Driven Jaynes–Cummings model with a Stark term and a Kerr term: fifth level of a sector

A doublet (σz = ±1, σ₊ = σ₋† = |↑⟩⟨↓|) couples to an untruncated oscillator a. In units of a's quantum,
H = a†a + 0.5σz − 0.25σz a†a + 0.5a†²a² + 0.2(aσ₊ + a†σ₋) + 1.5(σ₊ + σ₋).
Enclose the fifth-lowest eigenvalue E among the states that H connects to |0,↓⟩ (no quanta).

Bounds are rounded outwards (lower ones down, upper ones up). Gaps come from the printed numbers.

aσ₊ annihilates |0,↓⟩, and σ₊ and a†σ₋ alternately generate |0,↓⟩, |0,↑⟩, |1,↓⟩, |1,↑⟩, |2,↓⟩, …. In this chain d(n) = ⟨n|H|n⟩ and β(n) = ⟨n−1|H|n⟩², counting sites from 0.
|j,↓⟩: d(2j) = j − 0.5 + 0.25j + 0.5j(j−1) = 0.5j² + 0.75j − 0.5, β(2j) = 0.04j.
|j,↑⟩: d(2j+1) = j + 0.5 − 0.25j + 0.5j(j−1) = 0.5j² + 0.25j + 0.5, β(2j+1) = 2.25.
Thus d = −0.5, 0.5, 0.75, 1.25, 3, 3, 6.25, 5.75, … and β = 0, 2.25, 0.04, 2.25, 0.08, 2.25, 0.12, 2.25, ….

For any weight q > 0, a link can lower the energy by at most qψ(n)² + (β/q)ψ(n−1)², by a completed square. So H ≥ diag R, with R(n) = d(n) − q(n) − β(n+1)/q(n+1) and q(0) = 0. For the tail, q(2j) = 0.8j and q(2j+1) = 3 give
R(2j) = 0.5j² + 0.75j − 0.5 − 0.8j − 0.75 = 0.5j² − 0.05j − 1.25,
R(2j+1) = 0.5j² + 0.25j + 0.5 − 3 − 0.05 = 0.5j² + 0.25j − 2.55.
Beyond site 7, R(n) ≥ R(9) = 6.45 ≥ x = 2.542, so there the pivots of H − x, eliminated inwards by p(n) = d(n) − x − β(n+1)/p(n+1), are at least q(n). From q(8) = 3.2, rounding down:
p(7): 3.208 − 0.16/3.2 → 3.158
p(6): 3.708 − 2.25/3.158 → 2.995
p(5): 0.458 − 0.12/2.995 → 0.417
p(4): 0.458 − 2.25/0.417 → −4.938
p(3): −1.292 + 0.08/4.938 → −1.276
p(2): −1.792 + 2.25/1.276 → −0.029
p(1): −2.042 + 0.04/0.029 → −0.663
p(0): −3.042 + 2.25/0.663 → 0.351
With four negative pivots, Sylvester's law of inertia allows at most four levels below x, so E ≥ 2.542.

Cutting the chain after site 7 can only raise each level (Ritz). At x = 2.544, rounding up:
p(7): 3.206 → 3.206
p(6): 3.706 − 2.25/3.206 → 3.005
p(5): 0.456 − 0.12/3.005 → 0.417
p(4): 0.456 − 2.25/0.417 → −4.939
p(3): −1.294 + 0.08/4.939 → −1.277
p(2): −1.794 + 2.25/1.277 → −0.032
p(1): −2.044 + 0.04/0.032 → −0.794
p(0): −3.044 + 2.25/0.794 → −0.21
Five are negative, so E < 2.544.

Likewise, with more digits and enough sites to converge, for levels 1 to 6:
level | uncoupled | lower | upper
1 | −0.5 | −1.5901 | −1.5900
2 | 0.5 | −0.5320 | −0.5319
3 | 0.75 | 1.4674 | 1.4675
4 | 1.25 | 1.5818 | 1.5819
5 | 3 | 2.5429 | 2.5430
6 | 3 | 4.3317 | 4.3318
Levels 3 and 4 stay at least 0.114 apart.

Levels 4 to 6 have the mean spacing D ≈ 1.37. Each row is a separate certificate, whose pivots keep more digits than the worked ones.
last site kept | lower (pivots) | upper (chain cut there) | gap/D | time
4 | −0.05 (tail) | 3.10 | 2.3 | 3 ms
5 | 2.5427 | 2.5440 | 9.5e-4 | 3 ms
6 | 2.54294 | 2.54315 | 1.5e-4 | 3 ms
7 | 2.5429579 | 2.5429615 | 2.6e-6 | 4 ms
8 | 2.54295993 | 2.54296008 | 1.1e-7 | 4 ms
9 | 2.5429600182 | 2.5429600188 | 4.4e-10 | 3 ms
(tail): set by the least R further out.

The uncertified eigenvector's largest weights are 55.8% on |1,↑⟩, 40.4% on |1,↓⟩ and 2.4% on |2,↑⟩, with ⟨a†a⟩ ≈ 1.01 and ⟨σz⟩ ≈ 0.183.